A one-dimensional cluster ABCD with contact forces

The real line holds one particle A of mass 4, one particle B of mass 4, one particle C of mass 1 and one particle D of mass 5. H = Σpᵢ²/2mᵢ + Σgᵢⱼδ(xᵢ − xⱼ) over six pairs (ħ = 1), where g(AB) = −2, g(AC) = −2, g(AD) = −3, g(BC) = −4, g(BD) = 0 and g(CD) = −1. Is ABCD stable, and where is the bottom E of its spectrum?

Decimal bounds, including those on the margin of stability, are rounded outwards (lower ones down, upper ones up). Percentages come from the printed bounds.

A pair of reduced mass μ has the cusp exp(−κ|x|), with κ = −μg: κ(AB) = 2 × 2 = 4, κ(AC) = 2 × 4/5 = 8/5, κ(AD) = 3 × 20/9 = 20/3, κ(BC) = 4 × 4/5 = 16/5, κ(BD) = 0 × 20/9 = 0 and κ(CD) = 1 × 5/6 = 5/6. So AB is bound at −½ × 4 × 2 = −4, AC is bound at −½ × 8/5 × 2 = −8/5, AD is bound at −½ × 20/3 × 3 = −10, BC is bound at −½ × 16/5 × 4 = −32/5 and CD is bound at −½ × 5/6 × 1 = −5/12.

Hall–Post: the internal kinetic energy is the sum of the pairs' relative ones with weights (mᵢ + mⱼ)/14, and each weight divides that pair's energy. That gives E ≥ −4/(4/7) − (8/5)/(5/14) − 10/(9/14) − (32/5)/(5/14) − (5/12)/(3/7) = −8267/180 ≥ −45.9278.

Barta: E is at least the least Hψ/ψ of any positive ψ. The product ψ of the six cusps cancels every δ, and decays in each gap at the rate a = Σκ of the pairs spanning it. With vᵢ = −∂ᵢ ln ψ/mᵢ, the twelve orderings up to reflection have
ordering | a | v | Hψ/ψ = −Σ½mv² | probability, rounded to sum to 1
ABCD | 184/15, 172/15, 15/2 | −46/15, 1/5, 119/30, 3/2 | −29143/900 | 0.0444
ABDC | 184/15, 172/15, 169/30 | −46/15, 1/5, 7/6, 169/30 | −34343/900 | 0.0591
ACBD | 184/15, 147/10, 15/2 | −46/15, −73/30, 9/5, 3/2 | −30487/900 | 0.0346
ACDB | 184/15, 147/10, 36/5 | −46/15, −73/30, 3/2, 9/5 | −30487/900 | 0.0361
ADBC | 184/15, 193/30, 169/30 | −46/15, 7/6, 1/5, 169/30 | −34343/900 | 0.1054
ADCB | 184/15, 193/30, 36/5 | −46/15, 7/6, −23/30, 9/5 | −26087/900 | 0.0825
BACD | 36/5, 172/15, 15/2 | −9/5, −16/15, 119/30, 3/2 | −20023/900 | 0.0757
BADC | 36/5, 172/15, 169/30 | −9/5, −16/15, 7/6, 169/30 | −25223/900 | 0.1008
BCAD | 36/5, 193/30, 15/2 | −9/5, 23/30, −4/15, 3/2 | −11287/900 | 0.1349
BDAC | 36/5, 147/10, 169/30 | −9/5, −3/2, 34/15, 169/30 | −34423/900 | 0.0786
CABD | 169/30, 147/10, 15/2 | −169/30, −34/15, 9/5, 3/2 | −34423/900 | 0.0755
CBAD | 169/30, 193/30, 15/2 | −169/30, −1/5, −4/15, 3/2 | −19543/900 | 0.1724
The least value, in BDAC and CABD, proves E ≥ −34423/900 ≥ −38.2478. The probabilities go as 1/Πa, and averaging with their unrounded values gives E ≤ −28.3401.

The v need not be a gradient. Squaring ∂ᵢ + mᵢvᵢ proves E ≥ −max Σ½mv² whenever the separation speeds of two neighbours, before and after their exchange, add up to at least −2g: 4 for AB, 4 for AC, 6 for AD, 8 for BC, 0 for BD and 2 for CD. The optimum rounds to this, with v reversed and negated in mirror images.
ordering | v | Σ½mv²
ABCD | −2.77, −0.3, 3.78, 1.69 | 29.81025
ABDC | −2.72, 0.3, 0.94, 5.03 | 29.83625
ACBD | −2.88, −2.21, 1.71, 1.39 | 29.7093
ACDB | −2.95, −1.9, 1.38, 1.7 | 29.751
ADBC | −2.69, 0.91, 0.27, 5.11 | 29.7443
ADCB | −2.92, 0.55, −0.73, 2.43 | 29.8853
BACD | −2.45, −0.92, 3.53, 1.98 | 29.72925
BADC | −2.08, −1.1, 1.52, 5.07 | 29.70125
BCAD | −2.82, 0.27, −0.18, 2.35 | 29.8123
BDAC | −1.54, −1.37, 2.01, 4.96 | 29.81645
CABD | −5.22, −1.89, 1.51, 1.34 | 29.8176
CBAD | −5.8, −0.89, −0.29, 2.11 | 29.70265
In CBAD, for instance, CB has 4.91 + 3.09 = 8 with BCAD, BA has 0.6 + 3.4 = 4 with CABD and AD has 2.4 + 3.6 = 6 with CBDA. Hence E ≥ −29.8853.

For an upper bound, let the rate in a gap depend freely on the two groups that it separates: a = 11.7 for A–BCD, 8.4 for B–ACD, 5.3 for C–ABD, 8.9 for D–ABC, 12.2 for AB–CD, 14.1 for AC–BD and 7.9 for AD–BC.
ordering | probability | v | Σ½mv² | contacts Σga
ABCD | 0.0456 | −2.925, −0.125, 3.3, 1.78 | 30.51 | −23.4 − 48.8 − 8.9 = −81.1
ABDC | 0.0766 | −2.925, −0.125, 1.38, 5.3 | 35.95 | −23.4 − 5.3 = −28.7
ACBD | 0.0395 | −2.925, −2.4, 1.3, 1.78 | 31.29 | −23.4 − 56.4 = −79.8
ACDB | 0.0418 | −2.925, −2.4, 1.14, 2.1 | 32.06 | −23.4 − 14.1 = −37.5
ADBC | 0.1183 | −2.925, 0.76, 0.65, 5.3 | 33.45 | −35.1 − 21.2 = −56.3
ADCB | 0.0747 | −2.925, 0.76, −0.5, 2.1 | 27.50 | −35.1 − 7.9 − 33.6 = −76.6
BACD | 0.0636 | −2.1, −0.95, 3.3, 1.78 | 23.99 | −16.8 − 24.4 − 8.9 = −50.1
BADC | 0.1067 | −2.1, −0.95, 1.38, 5.3 | 29.43 | −16.8 − 36.6 − 5.3 = −58.7
BCAD | 0.0981 | −2.1, 0.5, −0.25, 1.78 | 16.99 | −33.6 − 15.8 − 26.7 = −76.1
BDAC | 0.0923 | −2.1, −1.14, 2.2, 5.3 | 35.79 | −42.3 − 10.6 = −52.9
CABD | 0.0872 | −5.3, −2.2, 1.3, 1.78 | 35.03 | −10.6 − 28.2 = −38.8
CBAD | 0.1556 | −5.3, −0.65, −0.25, 1.78 | 22.94 | −21.2 − 15.8 − 26.7 = −63.7
The unrounded entries give E ≤ −29.0990, and sums of 3, 8 and 24 such functions give −29.2424, −29.3181 and −29.3463 (1.3 s).

Against E ≤ −29.3463, relative gaps are 57% for Hall–Post, 30% for Barta and 1.5% for the unrounded v, whose bound is −29.7723 (30 ms). Uncertified, the optimum's multipliers (and the trial state) give probability 0.134 (0.146) to CBAD, 0.131 (0.119) to ADBC and 0.110 (0.111) to BADC, the trial state's three likeliest orderings, while ⟨δ⟩ is 5.45 (5.38) for AB, 3.61 (3.51) for AC, 7.24 (7.17) for AD, 4.12 (4.07) for BC, 3.57 (3.96) for BD and 3.21 (3.15) for CD.

The same bound on the fragments gives thresholds of −82/5 for AD + BC, at least −15.6465 for D + ABC, at least −14.9512 for C + ABD, at least −13.4767 for B + ACD, at least −7.4134 for A + BCD, −53/12 for AB + CD and −8/5 for AC + BD. So ABCD is stable, by at least 12.9463 and at most 13.3723, against AD + BC.